Choosing operators to bound an observable: two Be–H σ bonds and one empty orbital of beryllium dihydride with its H2–Be–H3 angle at 155°

Beryllium dihydride (BeH₂, SMILES [BeH2]), with its H2–Be–H3 angle set to 155°. Bond lengths in Å: Be–H2, Be–H3 1.28. We keep 4 electrons in 5 localized RHF/def2-SVP orbitals, and freeze the other 2. Filled in the mean field: 1 = σ(Be–H2), 2 = σ(Be–H3). Empty: 3 = p(Be), 4 = σ*(Be–H2), 5 = σ*(Be–H3).

Let a_p and b_p remove an up and a down electron from orbital p, and E_pq = a_p†a_q + b_p†b_q. Then H = Σ h_pq E_pq + ½ Σ (pq|rs) (E_pq E_rs − δ_qr E_ps) is defined by these rounded integrals, with h_pq = h_qp and (pq|rs) = (qp|rs) = (rs|pq). Any others are set to zero. That can drop small repulsion integrals. With that and the rounding, this H is only a model of the active space. Energies are in millihartree.
h11 = −1538, h22 = −1538, h33 = −1134, h44 = −832, h55 = −832, h12 = −11, h13 = −23, h14 = 49, h15 = −5, h23 = −23, h24 = −5, h25 = 49, h34 = 10, h35 = 10, h45 = −158
(11|11) = 572, (11|22) = 246, (11|33) = 325, (11|44) = 523, (11|55) = 265, (22|22) = 572, (22|33) = 325, (22|44) = 265, (22|55) = 523, (33|33) = 370, (33|44) = 326, (33|55) = 326, (44|44) = 516, (44|55) = 279, (55|55) = 516
(13|13) = 28, (14|14) = 122, (15|15) = 8, (23|23) = 28, (24|24) = 8, (25|25) = 122, (34|34) = 30, (35|35) = 30, (45|45) = 8
(11|12) = −8, (11|14) = −109, (11|15) = −23, (11|23) = 9, (11|24) = 18, (11|25) = 31, (11|34) = −9, (11|35) = 22, (11|45) = −9, (22|12) = −8, (22|13) = 9, (22|14) = 31, (22|15) = 18, (22|24) = −23, (22|25) = −109, (22|34) = 22, (22|35) = −9, (22|45) = −9, (33|14) = 30, (33|25) = 30, (44|14) = −111, (44|15) = −14, (44|24) = 15, (44|25) = 29, (44|34) = −9, (44|35) = 15, (44|45) = −10, (55|14) = 29, (55|15) = 15, (55|24) = −14, (55|25) = −111, (55|34) = 15, (55|35) = −9, (55|45) = −10
(13|14) = −8, (13|15) = 8, (13|23) = 14, (13|34) = 25, (13|35) = 13, (13|45) = 8, (15|34) = 9, (23|24) = 8, (23|25) = −8, (23|34) = 13, (23|35) = 25, (23|45) = 8, (24|35) = 9, (34|35) = 12, (34|45) = 8, (35|45) = 8

E₀ is the lowest energy of this finite-basis H for 4 electrons with total spin 0. ⟨H⟩ is linear in the moments γ_pq = ⟨E_pq⟩ and Γ(pq|rs) = ⟨E_pq E_rs⟩ − δ_qr γ_ps, the spin-free one- and two-electron reduced density matrices (RDMs). As H is real, we can take the state to be real, with γ_pq = γ_qp and Γ(pq|rs) = Γ(rs|pq) = Γ(qp|sr). Minimizing ⟨H⟩ over all values of the moments that meet a chosen set of necessary conditions is a semidefinite program, and gives a lower bound (the variational 2-RDM method, or bootstrap).

Our operators are the excitations E_pq, the triplet excitations M_pq = √6 b_p†a_q, the singlet pairs S_pq = b_q a_p + b_p a_q, the triplet pairs T_pq = √6 a_q a_p, the hole pairs S† and T†, and c_p = √2 a_p and c†. The square roots only clear fractions. Averaging a state over all directions of its spin leaves γ and Γ unchanged, so we always do so, for trial states too. Then γ and Γ determine the averages of our operators' products. Normal ordering gives
⟨E_pq†E_rs⟩ = δ_pr γ_qs + Γ(qp|rs)
⟨S_pq†S_rs⟩ = Γ(pr|qs) + Γ(ps|qr)
⟨T_pq†T_rs⟩ = Γ(pr|qs) − Γ(ps|qr)
For holes, add 2δ_pq w_rs + 2δ_rs w_pq − δ_ps w_rq − δ_rq w_ps to each Γ(pq|rs), where w = δ − γ.

The N-representability conditions that we impose are:
- Sum rules, two for the number of electrons and one for the total spin: Σ γ_pp = 4, Σ_r Γ(pq|rr) = 3γ_pq and Σ_r Γ(pr|rq) = 0.
- Box bounds: 0 ≤ γ_pp ≤ 2, 0 ≤ Γ(pp|qq) ≤ 4, and any other γ is within ±1 and Γ within ±2.
- ⟨A†A⟩ ≥ 0 for each single operator A above.
- The square O†O has ⟨O†O⟩ ≥ 0 for every real combination O of the operators in a chosen basis, so that their moment matrix ⟨A†B⟩ is positive semidefinite. It has a block for each type of operator, and the constant 1 counts as type E. Complete blocks give the P (S, T), Q (S†, T†) and G (E, M) conditions.

This H is small enough to diagonalize, so we do that first. To make a trial state, we take the main kets of the exact lowest state, and optimize and round their amplitudes. This trial state, which we don't normalize, gives an upper bound. In its kets, pq creates the singlet pair a_p†b_q† + a_q†b_p†, and pp creates a_p†b_p†.
ψ = 500|11 22⟩ − 44|11 55⟩ − 44|22 44⟩ − 14|11 33⟩ − 14|22 33⟩ + 11|12 33⟩ + 5|11 35⟩ − 5|11 45⟩ + 5|22 34⟩ − 5|22 45⟩ + 4|11 23⟩ + 4|13 22⟩ + 4|44 55⟩ − 3|11 24⟩ − 3|15 22⟩ − 2|11 34⟩ − 2|11 44⟩ − 2|15 33⟩ − 2|22 35⟩ − 2|22 55⟩ − 2|24 33⟩
Its energy is U ≈ −4048.488, and its correlation energy, counted from its first ket, is 24. The orbitals hold 1.98, 1.98, 0.01, 0.02 and 0.02 electrons, each rounded separately. By the gap we mean U minus the lower bound, and by a gain or loss a rise or fall of the lower bound. We also solve with complete blocks beforehand, and use that bound and E₀ to judge our progress and decide when to stop.

We want to bound X = Γ(25|25) in the lowest state with this number and spin. It is twice the amplitude for moving a pair between orbitals 2 and 5, and is −0.174 in ψ. That lowest state has ⟨H⟩ ≤ U, so we add that to the conditions, and find the least and the greatest X that they allow. We start from 50 operators, and drop 3 that add little to the energy's bound. That gives this basis:
Complete blocks: S
Block M: all but M44
Block T: all but T13 and T23

We first find the interval that complete blocks allow, so that we can stop if ours gets nearly as narrow. At each step we look for single operators or groups of up to three that would rule out the solution at either end, and shortlist them by cheap estimates that use ψ. We try each candidate by solving for both ends again, and keep the one that narrows the interval most per operator. Those that we show or work through are picked afterwards: the winner, the best for each end and for the energy, and a sample that favours the better ones. We give each with the lowest eigenvalue that its block would have at each end's solution, and with what it would gain for the energy's own lower bound. The ends are rounded outwards, and their rises and falls follow from the rounded ends. Choices are made before rounding, and ties or very near ties are broken arbitrarily. Gains, losses and computed bounds follow from the rounded gaps, so a very small gain or loss shows as zero. Moments, matrix entries, weights and other diagnostics are each rounded from unrounded values, so they can disagree in the last digits, or show as zero when small. Numbers are computed in floating point unless they are called proved. Proved bounds are also rounded outwards, and the proof rounds U up. By the minimizer we mean the optimal moments, taken near their analytic centre if they aren't unique.

Step 1. Now −0.396 ≤ X ≤ −0.046, and the gap is 10.08. We try 9 candidates, and show 6.
The solution with the least X has Γ(11|11) = 1.816 (1.98 in ψ), Γ(22|22) = 1.837 (1.98 in ψ), Γ(11|55) = 0.148 (0.03 in ψ), γ11 = 1.908, γ22 = 1.908, γ55 = 0.09, Γ(11|22) = 3.739, Γ(22|55) = 0.005 and Γ(55|55) = 0.09. For O = E11 − E22 − 0.6 E55,
⟨O†O⟩ = [γ11 + Γ(11|11)] + [γ22 + Γ(22|22)] + 0.36[γ55 + Γ(55|55)] − 2Γ(11|22) − 1.2Γ(11|55) + 1.2Γ(22|55) = 3.724 + 3.745 + 0.065 − 7.478 − 0.178 + 0.006 = −0.116, against 0.045 in ψ.
add | eigenvalue at the least X | at the greatest | rise of the least X | fall of the greatest | gain for the energy
E11, E22, E44 | −0.034 | −0.015 | 0.015 | 0.018 | 2.02
E11, E22, E55 | −0.050 | −0.0032 | 0.049 | 0.001 | 2.02
S11†, S14† | −0.045 | −0.0020 | 0.010 | 0.001 | 0.14
S11†, S33†, S44† | −0.088 | −0.040 | 0.034 | 0.024 | 3.10
S11†, S44† | −0.070 | −0.032 | 0.023 | 0.016 | 2.16
S22†, S55† | −0.12 | −0.0022 | 0.048 | 0.001 | 2.16
We keep S22† and S55†.

Step 2. Now −0.348 ≤ X ≤ −0.047, and the gap is 7.92. We try 21 candidates, and show 8.
The solution with the greatest X has Γ(11|11) = 1.951 (1.980 in ψ) and Γ(14|14) = −0.22 (−0.17 in ψ; coefficient 122 in ⟨H⟩, counting every term with this moment). For A = S11†, B = S44† and C = S33†,
⟨A†A⟩ = 4 − 4γ11 + 2Γ(11|11) = 0.017
⟨A†B⟩ = 2Γ(14|14) = −0.44, ⟨B†B⟩ = 4 − 4γ44 + 2Γ(44|44) = 3.94
⟨A†C⟩ = 2Γ(13|13) = −0.18, ⟨B†C⟩ = 2Γ(34|34) = 0.02, ⟨C†C⟩ = 4 − 4γ33 + 2Γ(33|33) = 3.94
So O = A + 0.1B + 0.04C has ⟨O†O⟩ = −0.040, against 0.0033 in ψ.
add | at the least | at the greatest | rise | fall | energy
E11, E22, E33 | 0.0082 | −0.0094 | 0.000 | 0.005 | 0.04
E11, E22, E44 | −0.0034 | −0.014 | 0.001 | 0.017 | 0.60
S11†, S14† | −0.046 | −0.0023 | 0.016 | 0.001 | 0.50
S11†, S14†, S44† | −0.094 | −0.036 | 0.044 | 0.022 | 2.91
S11†, S33†, S44† | −0.092 | −0.052 | 0.042 | 0.035 | 3.50
S24† | −0.00012 | −0.00035 | 0.000 | 0.000 | 0.00
S45† | −0.0087 | −0.000004 | 0.006 | 0.000 | 0.13
T13 | −0.059 | −0.0025 | 0.010 | 0.000 | 0.10
We keep S11†, S33† and S44†.

Step 3. Now −0.306 ≤ X ≤ −0.082, and the gap is 4.42. We try 20 candidates, and show 6.
The solution with the least X has Γ(11|11) = 1.90 (1.98 in ψ) and γ14 = −0.017 (0.000 in ψ; coefficient 98 in ⟨H⟩). For A = S11†, B = S14† and C = S44†,
⟨A†A⟩ = 4 − 4γ11 + 2Γ(11|11) = 0.046
⟨A†B⟩ = −2γ14 + 2Γ(11|14) = 0.037, ⟨B†B⟩ = 2 − γ11 − γ44 + Γ(11|44) + Γ(14|41) = 0.028
⟨A†C⟩ = 2Γ(14|14) = −0.40, ⟨B†C⟩ = −2γ14 + 2Γ(14|44) = 0.04, ⟨C†C⟩ = 4 − 4γ44 + 2Γ(44|44) = 3.91
So O = A − 0.8B + 0.1C has ⟨O†O⟩ = −0.043, against 0.0081 in ψ.
add | at the least | at the greatest | rise | fall | energy
E11, E14, E22 | −0.0065 | 0.0035 | 0.000 | 0.000 | 0.01
E11, E22, E44 | 0.0037 | −0.0023 | 0.000 | 0.001 | 0.01
S13† | −0.0036 | −0.00084 | 0.001 | 0.000 | 0.09
S14† | −0.029 | −0.0057 | 0.017 | 0.003 | 0.66
S25† | −0.018 | −0.010 | 0.011 | 0.006 | 0.66
S25†, S34†, S35† | −0.020 | −0.015 | 0.018 | 0.013 | 1.13
We keep S14†, which puts a singlet pair into σ(Be–H2) and σ*(Be–H2).

Step 4. Now −0.289 ≤ X ≤ −0.085, and the gap is 3.76. We try 19 candidates, and show 7.
The solution with the least X has Γ(22|22) = 1.92 (1.98 in ψ) and Γ(25|25) = −0.29 (−0.17 in ψ; coefficient 122 in ⟨H⟩). For A = S22†, B = S25† and C = S55†,
⟨A†A⟩ = 4 − 4γ22 + 2Γ(22|22) = 0.089
⟨A†B⟩ = −2γ25 + 2Γ(22|25) = 0.017, ⟨B†B⟩ = 2 − γ22 − γ55 + Γ(22|55) + Γ(25|52) = 0.010
⟨A†C⟩ = 2Γ(25|25) = −0.577, ⟨B†C⟩ = −2γ25 + 2Γ(25|55) = 0.02, ⟨C†C⟩ = 4 − 4γ55 + 2Γ(55|55) = 3.88
So O = A − 0.9B + 0.15C has ⟨O†O⟩ = −0.025, against 0.023 in ψ.
add | at the least | at the greatest | rise | fall | energy
E11, E22, E44 | 0.015 | −0.00051 | 0.000 | 0.000 | 0.00
S12† | −0.0010 | −0.0010 | 0.000 | 0.000 | 0.03
S23†, S25†, S45† | −0.023 | −0.010 | 0.018 | 0.008 | 0.86
S24† | −0.0019 | −0.0052 | 0.001 | 0.003 | 0.15
S25† | −0.015 | −0.0084 | 0.010 | 0.005 | 0.54
S45† | −0.0087 | −0.0027 | 0.007 | 0.002 | 0.29
T23 | −0.022 | −0.015 | 0.002 | 0.003 | 0.12
We keep S25†, which puts a singlet pair into σ(Be–H3) and σ*(Be–H3).

Step 5. Now −0.279 ≤ X ≤ −0.090, and the gap is 3.22. We try 14 candidates, and show 7.
The solution with the least X has Γ(22|22) = 1.94 (1.98 in ψ) and Γ(25|25) = −0.28 (−0.17 in ψ; coefficient 122 in ⟨H⟩). For A = S22†, B = S12†, C = S55† and D = S33†,
⟨A†A⟩ = 4 − 4γ22 + 2Γ(22|22) = 0.08578
⟨A†B⟩ = −2γ12 + 2Γ(12|22) = −0.00734, ⟨B†B⟩ = 2 − γ11 − γ22 + Γ(11|22) + Γ(12|21) = 0.0334
⟨A†C⟩ = 2Γ(25|25) = −0.55755, ⟨B†C⟩ = 2Γ(15|25) = 0.0151, ⟨C†C⟩ = 4 − 4γ55 + 2Γ(55|55) = 3.905
⟨A†D⟩ = 2Γ(23|23) = −0.1077, ⟨B†D⟩ = 2Γ(13|23) = −0.1716, ⟨C†D⟩ = 2Γ(35|35) = 0.015, ⟨D†D⟩ = 4 − 4γ33 + 2Γ(33|33) = 3.93
So O = A + 0.37B + 0.14C + 0.04D has ⟨O†O⟩ = −0.00033, against 0.013 in ψ.
add | at the least | at the greatest | rise | fall | energy
S12† | −0.0023 | −0.00044 | 0.001 | 0.001 | 0.07
S23† | −0.0032 | −0.0015 | 0.001 | 0.001 | 0.08
S34† | −0.0037 | −0.0071 | 0.003 | 0.005 | 0.26
S34†, S35† | −0.011 | −0.0093 | 0.009 | 0.008 | 0.58
S35† | −0.0070 | −0.0029 | 0.005 | 0.002 | 0.26
S45† | −0.0068 | −0.0023 | 0.006 | 0.003 | 0.23
T13 | −0.018 | −0.0080 | 0.002 | 0.001 | 0.09
We keep S34† and S35†.

Step 6. Now −0.270 ≤ X ≤ −0.098, and the gap is 2.643. We try 14 candidates, and show 8.
The solution with the least X has Γ(13|32) = −0.013 (0.003 in ψ; coefficient 28 in ⟨H⟩), Γ(12|33) = 0.009 (−0.005 in ψ; coefficient 0 in ⟨H⟩), Γ(13|31) = 0.007 (−0.003 in ψ; coefficient 28 in ⟨H⟩), Γ(11|33) = 0.007, Γ(22|33) = 0.006 and Γ(23|32) = 0.002. For O = T13 − 0.9 T23,
⟨O†O⟩ = [Γ(11|33) − Γ(13|31)] + 0.81[Γ(22|33) − Γ(23|32)] − 1.8[Γ(12|33) − Γ(13|32)] = 0.000 + 0.003 − 0.040 = −0.037, against 0.029 in ψ.
add | at the least | at the greatest | rise | fall | energy
E13, E23, E53 | −0.0075 | 0.0030 | 0.002 | 0.000 | 0.004
E13, E43, E53 | −0.0066 | −0.00064 | 0.002 | 0.000 | 0.034
S12† | −0.0028 | −0.00087 | 0.001 | 0.001 | 0.067
S23† | −0.0042 | −0.0022 | 0.002 | 0.001 | 0.095
S24† | −0.0023 | −0.0036 | 0.002 | 0.003 | 0.109
S45† | −0.0073 | −0.0029 | 0.007 | 0.004 | 0.313
T13 | −0.016 | −0.0072 | 0.003 | 0.001 | 0.084
T13, T23 | −0.025 | −0.012 | 0.006 | 0.002 | 0.196
We keep S45†, which puts a singlet pair into σ*(Be–H2) and σ*(Be–H3).

Step 7. Now −0.263 ≤ X ≤ −0.102, and the gap is 2.330. We try 13 candidates, and show 8.
The solution with the least X has Γ(23|35) = −0.0106 (0.000 in ψ; coefficient 50 in ⟨H⟩), Γ(23|34) = −0.011 (0.000 in ψ; coefficient 26 in ⟨H⟩), Γ(35|53) = −0.012 (0.000 in ψ; coefficient 30 in ⟨H⟩), γ33 = 0.0204, Γ(23|32) = 0.002, Γ(34|43) = −0.007 and Γ(34|53) = −0.0064. For O = E53 + 0.8 E43 + 0.7 E23,
⟨O†O⟩ = [γ33 + Γ(35|53)] + 0.64[γ33 + Γ(34|43)] + 0.49[γ33 + Γ(23|32)] + 1.6Γ(34|53) + 1.4Γ(23|35) + 1.12Γ(23|34) = 0.0084 + 0.0086 + 0.0110 − 0.0102 − 0.0148 − 0.0123 = −0.0093, against 0.011 in ψ.
add | at the least | at the greatest | rise | fall | energy
E13, E23, E53 | −0.0060 | 0.0027 | 0.002 | 0.000 | 0.002
E13, E43, E53 | −0.0044 | −0.00040 | 0.001 | 0.000 | 0.012
E23, E43, E53 | −0.0049 | 0.0006 | 0.001 | 0.000 | 0.012
E25, E41, E52 | −0.0045 | −0.0025 | 0.001 | 0.000 | 0.035
S15† | −0.0061 | −0.00030 | 0.004 | 0.000 | 0.068
S23† | −0.0049 | −0.0017 | 0.003 | 0.001 | 0.100
S24† | −0.0014 | −0.0032 | 0.001 | 0.002 | 0.068
T23 | −0.014 | −0.010 | 0.002 | 0.001 | 0.082
We keep S15†, which puts a singlet pair into σ(Be–H2) and σ*(Be–H3).

Step 8. Now −0.259 ≤ X ≤ −0.102, and the gap is 2.262. We try 12 candidates, and show 8.
The solution with the greatest X has Γ(13|35) = −0.006 (0.000 in ψ; coefficient 26 in ⟨H⟩) and Γ(15|33) = 0.005 (0.000 in ψ; coefficient 0 in ⟨H⟩). For A = T13, B = T35 and C = T45,
⟨A†A⟩ = Γ(11|33) − Γ(13|31) = 0.010
⟨A†B⟩ = Γ(13|35) − Γ(15|33) = −0.0117, ⟨B†B⟩ = Γ(33|55) − Γ(35|53) = 0.010
⟨A†C⟩ = Γ(14|35) − Γ(15|34) = 0.0064, ⟨B†C⟩ = Γ(34|55) − Γ(35|54) = −0.001, ⟨C†C⟩ = Γ(44|55) − Γ(45|54) = 0.004
So O = A + 0.8B − 0.7C has ⟨O†O⟩ = −0.0082, against 0.0078 in ψ.
add | at the least | at the greatest | rise | fall | energy
E13, E23, E53 | −0.0033 | 0.0026 | 0.000 | 0.000 | 0.000
E14, E25, E41 | −0.00077 | −0.0048 | 0.000 | 0.000 | 0.011
E14, E25, E52 | −0.0076 | 0.0009 | 0.000 | 0.000 | 0.010
S13† | −0.0044 | −0.0014 | 0.002 | 0.001 | 0.100
T13 | −0.014 | −0.0075 | 0.003 | 0.001 | 0.109
S23† | −0.0057 | −0.0018 | 0.003 | 0.001 | 0.112
S24† | −0.0011 | −0.0031 | 0.001 | 0.002 | 0.057
T23 | −0.012 | −0.010 | 0.001 | 0.002 | 0.087
We keep T13, which takes a triplet pair from σ(Be–H2) and p(Be).

Step 9. Now −0.256 ≤ X ≤ −0.103, and the gap is 2.153. We try 11 candidates, and show 6.
The solution with the least X has Γ(13|35) = −0.0097 (0.000 in ψ; coefficient 26 in ⟨H⟩), Γ(13|32) = −0.0076 (0.003 in ψ; coefficient 28 in ⟨H⟩), Γ(35|53) = −0.0082 (0.000 in ψ; coefficient 30 in ⟨H⟩), γ33 = 0.0165, Γ(13|31) = −0.0006, Γ(23|32) = 0.003 and Γ(23|35) = −0.0064. For O = E53 + 0.8 E13 + 0.6 E23,
⟨O†O⟩ = [γ33 + Γ(35|53)] + 0.64[γ33 + Γ(13|31)] + 0.36[γ33 + Γ(23|32)] + 1.6Γ(13|35) + 1.2Γ(23|35) + 0.96Γ(13|32) = 0.0083 + 0.0102 + 0.0070 − 0.0155 − 0.0077 − 0.0073 = −0.0050, against 0.012 in ψ.
add | at the least | at the greatest | rise | fall | energy
E13, E23, E53 | −0.0026 | 0.0036 | 0.000 | 0.000 | 0.000
E14, E25, E52 | −0.0057 | 0.0010 | 0.000 | 0.000 | 0.006
S12† | −0.0022 | −0.00048 | 0.001 | 0.000 | 0.048
S23† | −0.0060 | −0.0022 | 0.003 | 0.001 | 0.138
S24† | −0.0013 | −0.0030 | 0.001 | 0.003 | 0.082
T23 | −0.012 | −0.0065 | 0.001 | 0.001 | 0.074
We keep S23†, which puts a singlet pair into σ(Be–H3) and p(Be).

Step 10. Now −0.2525 ≤ X ≤ −0.1045, and the gap is 2.015. We try 9 candidates, and show 5.
The solution with the greatest X has Γ(25|33) = 0.004 (0.000 in ψ; coefficient 60 in ⟨H⟩) and Γ(23|35) = −0.004 (0.000 in ψ; coefficient 50 in ⟨H⟩). For A = T23, B = T35 and C = T13,
⟨A†A⟩ = Γ(22|33) − Γ(23|32) = 0.003
⟨A†B⟩ = Γ(23|35) − Γ(25|33) = −0.0081, ⟨B†B⟩ = Γ(33|55) − Γ(35|53) = 0.009
⟨A†C⟩ = Γ(12|33) − Γ(13|32) = −0.001, ⟨B†C⟩ = Γ(13|35) − Γ(15|33) = −0.008, ⟨C†C⟩ = Γ(11|33) − Γ(13|31) = 0.010
So O = A + 0.9B + 0.5C has ⟨O†O⟩ = −0.010, against 0.0036 in ψ.
add | at the least | at the greatest | rise | fall | energy
E14, E25, E41 | −0.00059 | −0.0044 | 0.0000 | 0.0003 | 0.009
S13† | −0.0010 | −0.0013 | 0.0005 | 0.0007 | 0.033
S13†, S24† | −0.0017 | −0.0026 | 0.0014 | 0.0025 | 0.083
S24† | −0.0011 | −0.0024 | 0.0010 | 0.0018 | 0.048
T23 | −0.010 | −0.0086 | 0.0017 | 0.0013 | 0.057
We keep T23, which takes a triplet pair from σ(Be–H3) and p(Be).

Step 11. Now −0.2508 ≤ X ≤ −0.1058, and the gap is 1.958. We try 6 candidates.
The solution with the greatest X has Γ(14|25) = 0.08 (0.00 in ψ; coefficient 0 in ⟨H⟩) and γ55 = 0.007 (0.016 in ψ). For A = E14, B = E25 and C = E41,
⟨A†A⟩ = γ44 + Γ(14|41) = 0.0177
⟨A†B⟩ = Γ(14|52) = −0.0016, ⟨B†B⟩ = γ55 + Γ(25|52) = 0.007
⟨A†C⟩ = Γ(14|14) = −0.181, ⟨B†C⟩ = Γ(14|25) = 0.084, ⟨C†C⟩ = γ11 + Γ(14|41) = 1.98
So O = A − 0.8B + 0.13C has ⟨O†O⟩ = −0.0063, against 0.014 in ψ.
add | at the least | at the greatest | rise | fall | energy
E14, E25, E41 | −0.000007 | −0.0039 | 0.0000 | 0.0002 | 0.005
E14, E25, E52 | −0.0051 | 0.0006 | 0.0002 | 0.0000 | 0.004
E14, E41, E52 | −0.0045 | −0.0023 | 0.0006 | 0.0004 | 0.037
S12† | −0.0027 | −0.0011 | 0.0011 | 0.0010 | 0.047
S13† | −0.0014 | −0.0020 | 0.0005 | 0.0009 | 0.047
S24† | −0.0012 | −0.0029 | 0.0014 | 0.0023 | 0.081
We keep S24†, which puts a singlet pair into σ(Be–H3) and σ*(Be–H2).

We have added 15 operators. We stop here to keep the program small. A greedy search for the energy's bound, in which we allow larger groups, would have added E11, E14, E22, E25, E41, E44, E52, E55, S11†, S22†, S33†, S44†, S55†, T13 and T23 instead.
basis | least X | greatest X | energy's gap
chosen for X | −0.250 | −0.108 | 1.877
chosen for the energy | −0.265 | −0.097 | 2.502
complete | −0.230 | −0.123 | 1.029

For a proof, we bound H + fX from below with our basis, where 1/|f| is about the multiplier of the energy condition at each end. The certificates, rounded to rational numbers and verified in exact arithmetic, prove that in every state with this number and spin:
⟨H⟩ + 53X ≥ −4061.71, so ⟨H⟩ ≤ −4048.48 gives X ≥ −0.250.
⟨H⟩ − 53X ≥ −4042.76, so ⟨H⟩ ≤ −4048.48 gives X ≤ −0.107.
So we have proved −0.250 ≤ X ≤ −0.107 in the lowest state of this H with this number and spin. The exact state from our earlier diagonalization has X ≈ −0.174.